Is there a bond in the 7iπ state of BH⁵⁺?

An electron in ℝ³ has H = −½Δ − 5/r_A − 1/r_B in atomic units, with A and B fixed R apart. In ξ = (r_A+r_B)/R and η = (r_B−r_A)/R, the level that becomes 7i in the united atom, 7iπ, has axial angular momentum m = 1, no node in ξ and 5 nodes in η. With its energy E(R), does W = E + 5/R have a well, or dip under its limit at infinite R?

Bounds are rounded outwards (lower ones down, upper ones up), with the well's depth rounded down and distances after "good to" up. The percentage comes from the printed numbers.

The levels 2pπ, 3dπ, … differ only in η nodes and never cross. At large R the first 5 go to A's n = 2 to 6, so 7iπ ends at −25/98 on A, with n = 7 and parabolic numbers n₁ = 0, n₂ = 5. There W ≈ −25/98 + 4/R − 21/(2R²) − 2499/(25R³) (uncertified), which repels at long range through the charges 1 and 4 of the fragments.

With E = −2p²/R², 2r_Ar_B(H−E) is the sum of X = −∂(ξ²−1)∂ + 1/(ξ²−1) + p²(ξ²−1) − 6Rξ on ξ > 1 and Y = −∂(1−η²)∂ + 1/(1−η²) + p²(1−η²) − 4Rη on |η| < 1. X's lowest eigenvalue α and Y's sixth β grow with p and cancel at the level, so 7iπ lies above a trial energy exactly when α + β > 0 there. On Laguerre and Legendre series, X and Y are diagonal plus a sum of squares. Dropping the squares beyond a cut gives exact floors under α and β, and zeroing the coefficients beyond it gives ceilings.
An uncertified scan of the curve suggests three distances, and their energies the trial value W = −0.13215, where p² = 2.5R + 0.066075R²:
R = 22, p² ≈ 86.980: α ≥ −108.956 and β ≥ 108.978, so α + β ≥ 0.022.
R = 23, p² ≈ 92.454: α ≤ −114.006 and β ≤ 113.998, so α + β ≤ −0.008.
R = 24, p² ≈ 98.059: α ≥ −119.054 and β ≥ 119.056, so α + β ≥ 0.002.
So W is under −0.13215 at 23 but above it at 22 and 24, and has a minimum between. Shorter cuts at N Laguerre and L Legendre terms show how many that takes:
N | L | W(22) ≥ | W(23) ≤ | W(24) ≥ | well? | time
2 | 11 | −0.363474 | −0.126874 | −0.361536 | undecided | 20 ms
2 | 13 | −0.146528 | −0.130168 | −0.203924 | undecided | 10 ms
3 | 15 | −0.132965 | −0.131986 | −0.134543 | undecided | 10 ms
3 | 17 | −0.132215 | −0.132169 | −0.132375 | undecided | 10 ms
4 | 19 | −0.132032 | −0.132192 | −0.132139 | yes | 10 ms
5 | 21 | −0.132031 | −0.132192 | −0.132136 | yes | 10 ms

Closer triples narrow it. W(23) is at least 8.1×10⁻⁶ under W(22.8) and 4.9×10⁻⁷ under W(23.2). W(23.08) is at least 6.2×10⁻⁸ under W(23.06) and 1.7×10⁻⁸ under W(23.1). So a minimum lies within 0.02 of 23.08, where W ≤ −0.132193.

Here are more enclosures along 7iπ. The kinetic energy T, and W's slope, which the virial theorem gives as −(W+T)/R from unrounded values, are uncertified.
R | E | W + 25/98 | T | slope
14 | [−0.4257, −0.4256] | [0.1865, 0.1867] | 0.386 | −0.023
18 | [−0.40026, −0.40025] | [0.13261, 0.13263] | 0.231 | −0.0061
23 | [−0.34959, −0.34958] | [0.12290, 0.12292] | 0.133 | −1.8×10⁻⁵
25 | [−0.33207, −0.33206] | [0.12303, 0.12305] | 0.132 | 1.0×10⁻⁵
29 | [−0.30934, −0.30933] | [0.11817, 0.11819] | 0.212 | −0.0026
37 | [−0.2926, −0.2925] | [0.0976, 0.0978] | 0.240 | −0.0022
58 | [−0.2761, −0.2760] | [0.0652, 0.0654] | 0.251 | −0.0010

To cover the gaps between these points, note that the product RE falls as R grows, with slope −T. So a floor under E at R keeps W ≥ −0.1323 inwards as far as (RE + 5)/(−0.1323):
E(25) ≥ −0.33207 gives RW ≥ −3.30175, good to 24.957.
E(24.957) ≥ −0.33241 gives RW ≥ −3.29595637, good to 24.913.
E(24.913) ≥ −0.33277 gives RW ≥ −3.29029901, good to 24.87.
E(24.87) ≥ −0.33311 gives RW ≥ −3.2844457, good to 24.826.
E(24.826) ≥ −0.33347 gives RW ≥ −3.27872622, good to 24.783.
E(24.783) ≥ −0.33382 gives RW ≥ −3.27306106, good to 24.74.
E(24.74) ≥ −0.33418 gives RW ≥ −3.2676132, good to 24.699.
E(24.699) ≥ −0.33452 gives RW ≥ −3.26230948, good to 24.659.
E(24.659) ≥ −0.33485 gives RW ≥ −3.25706615, good to 24.619.
E(24.619) ≥ −0.33518 gives RW ≥ −3.25179642, good to 24.579.
In all, 145 steps reach 0, the shortest 0.017 long at R = 23.3. W ≥ −0.132215 takes 368 steps (4.1 s). W ≥ −0.132197 takes 949 steps (11 s).

So the least W for R ≤ 25 is in [−0.132197, −0.132193], a gap of 3.1% of the depth 0.000131 that comes next. Leaving the well outwards costs at least 0.000131 hartree, as W(25) ≥ −0.132062. Its bottom is at least 0.12 above −25/98, so this well is only metastable.